Blume–Emery–Griffiths model on the trellis lattice, with J₁, J₂, J₂′, K₁ and D

The infinite trellis lattice has sites (0,0), (0,1), repeated with periods (2,0) and (1,2), with metric R² = x² + 3y². Each site has a spin S = 0 or ±1, and H = Σ J SᵢSⱼ + Σ K Sᵢ²Sⱼ² + Σ D Sᵢ², counting each pair once, with couplings labelled by symmetry class.

class | R² | example | pairs per site
1 | 3 | (0,0) to (0,1) | 1/2
2 | 4 | (1,−1) to (0,0) | 1
2′ | 4 | (0,0) to (2,0) | 1

Bound the ground-state energy per site, E₀, for (J₁, J₂, J₂′, K₁, D) = (8, 7, 5, 6, 5), (12, 9, 7, 13, 6), (−8, −3, 3, −4, 5) and (3, −1, −2, 1, 1).

With spatial averages Q = ⟨S²⟩, C = ⟨SᵢSⱼ⟩ and X = ⟨Sᵢ²Sⱼ²⟩, the energy per site is E = (1/2)J₁C₁ + J₂C₂ + J₂′C₂′ + (1/2)K₁X₁ + DQ. An inequality that holds in every state of a small cluster can be averaged over all the cluster's symmetry images. That makes it a linear constraint on these moments in any configuration, periodic or not. Below, a, b, c, … are the values on a cluster's sites, in order, and brackets give the classes of their pairs. Each step adds a constraint that the last optimum violates, and minimizes E again. The steps were picked from a wider search, with the final certificate known.

For (8, 7, 5, 6, 5), E = 5Q + 4C₁ + 7C₂ + 5C₂′ + 3X₁. Term by term, E ≥ −16 at the moments (Q, C₁, C₂, C₂′, X₁) = (0, −1, −1, −1, 0).
On the pair a (0,0), b (2,0) [in class 2′], a² + b² + 2ab ≥ 0 in all 3² states, so L₁ = Q + C₂′ ≥ 0. It was −1 at the last optimum; now linear programming gives E ≥ −11 at (0, −1, −1, 0, 0).
On (0,0), (0,1) [in class 1], ab + a²b² ≥ 0 in all 3² states, so L₂ = C₁ + X₁ ≥ 0. It was −1; now E ≥ −8 at (0, −1, −1, 0, 1).
On the sites of L₂, a² + b² − 2a²b² ≥ 0 in all 3² states, so L₃ = Q − X₁ ≥ 0. It was −1, but (1, −1, −1, −1, 1) still reaches −8.
On the equilateral triangle a (1,−1), b (0,0), c (2,0) [ab, ac in class 2; bc in 2′], b² + c² + ab + ac + 2bc ≥ 0 in all 3³ states, so L₄ = Q + C₂ + C₂′ ≥ 0. It was −1; now E ≥ −3 at (1, −1, −1, 0, 1).
On the sites of L₄, 2a² + b² + c² + 3ab + 3ac + 2bc ≥ 0 in all 3³ states, so L₅ = 2Q + 3C₂ + C₂′ ≥ 0. It was −1; now E ≥ −2 at (1, −1, −1/2, −1/2, 1).
On the sites of L₄, ab + ac + bc ≥ −1 in all 3³ states, so L₆ = 1 + 2C₂ + C₂′ ≥ 0. It was −1/2; now E ≥ −4/3 at (2/3, −2/3, −1/3, −1/3, 2/3).
The certificate is E + 4/3 = 4L₂ + L₃ + (10/3)L₄ + (1/3)L₅ + (4/3)L₆, in which no term is negative. From above, a search of periodic cells suggests S = −1 where x + 3y ≡ 0, 1 mod 6; S = +1 for 3, 4; otherwise S = 0 (12-site cell). Per cell SᵢSⱼ sums to −4 over 6, −4 over 12 and −4 over 12 pairs, which matches the optimum, so E₀ = −4/3.
Relative to the ordering energy (a uniformly random configuration’s energy minus this one’s), 14/3 + 4/3 = 6, the gap went 244%, 161%, 111%, 111%, 28%, 11%, 0, and dropping one constraint reopens it to 56% (L₂), 5.6% (L₃), 11% (L₄), 11% (L₅) or 11% (L₆). For general couplings the multipliers are J₁/2 on L₂, (J₁ − K₁)/2 on L₃, (8J₂′ + K₁ + 2D − J₁ − 4J₂)/6 on L₄, (2J₂ + K₁ + 2D − J₁ − 4J₂′)/6 on L₅ and (J₁ + J₂ + J₂′ − K₁ − 2D)/3 on L₆. Varying K₁ alone, the proof holds for 4 ≤ K₁ ≤ 8. Below 4 the structure is beaten by S = −1 where 2x − y ≡ 0, 3 mod 8; otherwise S = +1 (4-site cell), with moments (1, −1, 0, −1, 1). Above 8 it is beaten by S = −1 where 2x − y ≡ 0, 1 mod 6; S = +1 for 2, 3; otherwise S = 0 (6-site cell), with moments (2/3, −1/3, −1/3, −1/3, 1/3).

For (12, 9, 7, 13, 6), E = 6Q + 6C₁ + 9C₂ + 7C₂′ + (13/2)X₁. With L₁ to L₆, E ≥ −4/3 at (2/3, 0, −1/3, −1/3, 0).
On the sites of L₂, −a² − b² + a²b² ≥ −1 in all 3² states, so L₇ = 1 − 2Q + X₁ ≥ 0. It was −1/3; now E ≥ −7/6 at (2/3, −1/3, −1/3, −1/3, 1/3).
The certificate is E + 7/6 = 6L₂ + (17/3)L₄ + (2/3)L₅ + (2/3)L₆ + (1/2)L₇. Take S = −1 where 2x − y ≡ 0, 1 mod 6; S = +1 for 2, 3; otherwise S = 0 (6-site cell). Per cell SᵢSⱼ sums to −1 over 3, −2 over 6 and −2 over 6 pairs, which matches the optimum, so E₀ = −7/6.
Relative to the ordering energy, 62/9 + 7/6 = 145/18, the gap went 2.1%, 0, and dropping one constraint reopens it to 72% (L₂), 14% (L₄), 10% (L₅), 4.1% (L₆) or 2.1% (L₇). As C₁ = −1/3 + L₂ − (2/3)L₄ − (2/3)L₅ + (4/3)L₆ − L₇, any configuration within ε of E₀ has −1/3 − 2ε ≤ C₁ ≤ −1/3 + 2ε.

For (−8, −3, 3, −4, 5), E = 5Q − 4C₁ − 3C₂ + 3C₂′ − 2X₁. With L₁ to L₇, E ≥ −7 at (0, 1, 1, 0, 0).
On the sites of L₂, the integer N = a−b has ⟨N⟩ = 0 and ⟨N²⟩ = 2Q − 2C₁, so N(N−1) ≥ 0 gives L₈ = Q − C₁ ≥ 0. It was −1, but (1, 1, 1, −1, 1) still reaches −7.
On the sites of L₄, (2a−b−c)(2a−b−c−1) ≥ 0 gives L₉ = 3Q − 4C₂ + C₂′ ≥ 0. It was −2; now E ≥ −11/2 at (1, 1, 1/2, −1, 1).
On the sites of L₄, b² + c² − ab − ac + 2bc ≥ 0 in all 3³ states, so L₁₀ = Q − C₂ + C₂′ ≥ 0. It was −1/2; now E ≥ −4 at (1, 1, 2/3, −1/3, 1).
The certificate is E + 4 = 2L₃ + 3L₁₀ + 4(1 − C₁). Take S = −1 where 2x − y ≡ 0, 7 mod 8; otherwise S = +1 (4-site cell). Per cell SᵢSⱼ sums to 2 over 2, 0 over 4 and −4 over 4 pairs, and the moments are (1, 1, 0, −1, 1), so E₀ = −4.
Relative to the ordering energy, 22/9 + 4 = 58/9, the gap went 47%, 47%, 23%, 0, and dropping one constraint reopens it to 23% (L₁₀). Dropping just L₃ costs nothing. The simpler choice of S = −1 everywhere has moments (1, 1, 1, 1, 1), so the certificate's nonzero term is L₁₀ = 1, and it lies 3·1 = 3 above the lower bound.

For (3, −1, −2, 1, 1), E = Q + (3/2)C₁ − C₂ − 2C₂′ + (1/2)X₁. With L₁ to L₁₀, E ≥ −3 at (1, −1, 1, 1, 1).
The certificate is E + 3 = (3/2)L₂ + L₃ + (1 − C₂) + 2(1 − C₂′). Take S = −1 where x + y ≡ 0 mod 2; otherwise S = +1 (4-site cell). Per cell SᵢSⱼ sums to −2 over 2, 4 over 4 and 4 over 4 pairs, which matches the optimum, so E₀ = −3.
Relative to the ordering energy, 8/9 + 3 = 35/9, dropping one constraint reopens the gap to 19% (L₂) or 6.4% (L₃). For general couplings the multipliers are J₁/2 on L₂, (J₁ − K₁)/2 on L₃, (K₁ + 2D − J₁)/6 on L₉, (2J₁ − 3J₂ − 2K₁ − 4D)/3 on (1 − C₂) and (K₁ + 2D − J₁ − 6J₂′)/6 on (1 − C₂′). Varying D alone, the proof holds for 1 ≤ D ≤ 7/4.

The searches whose results were kept took 0.04 s, with candidate clusters and inequalities already listed.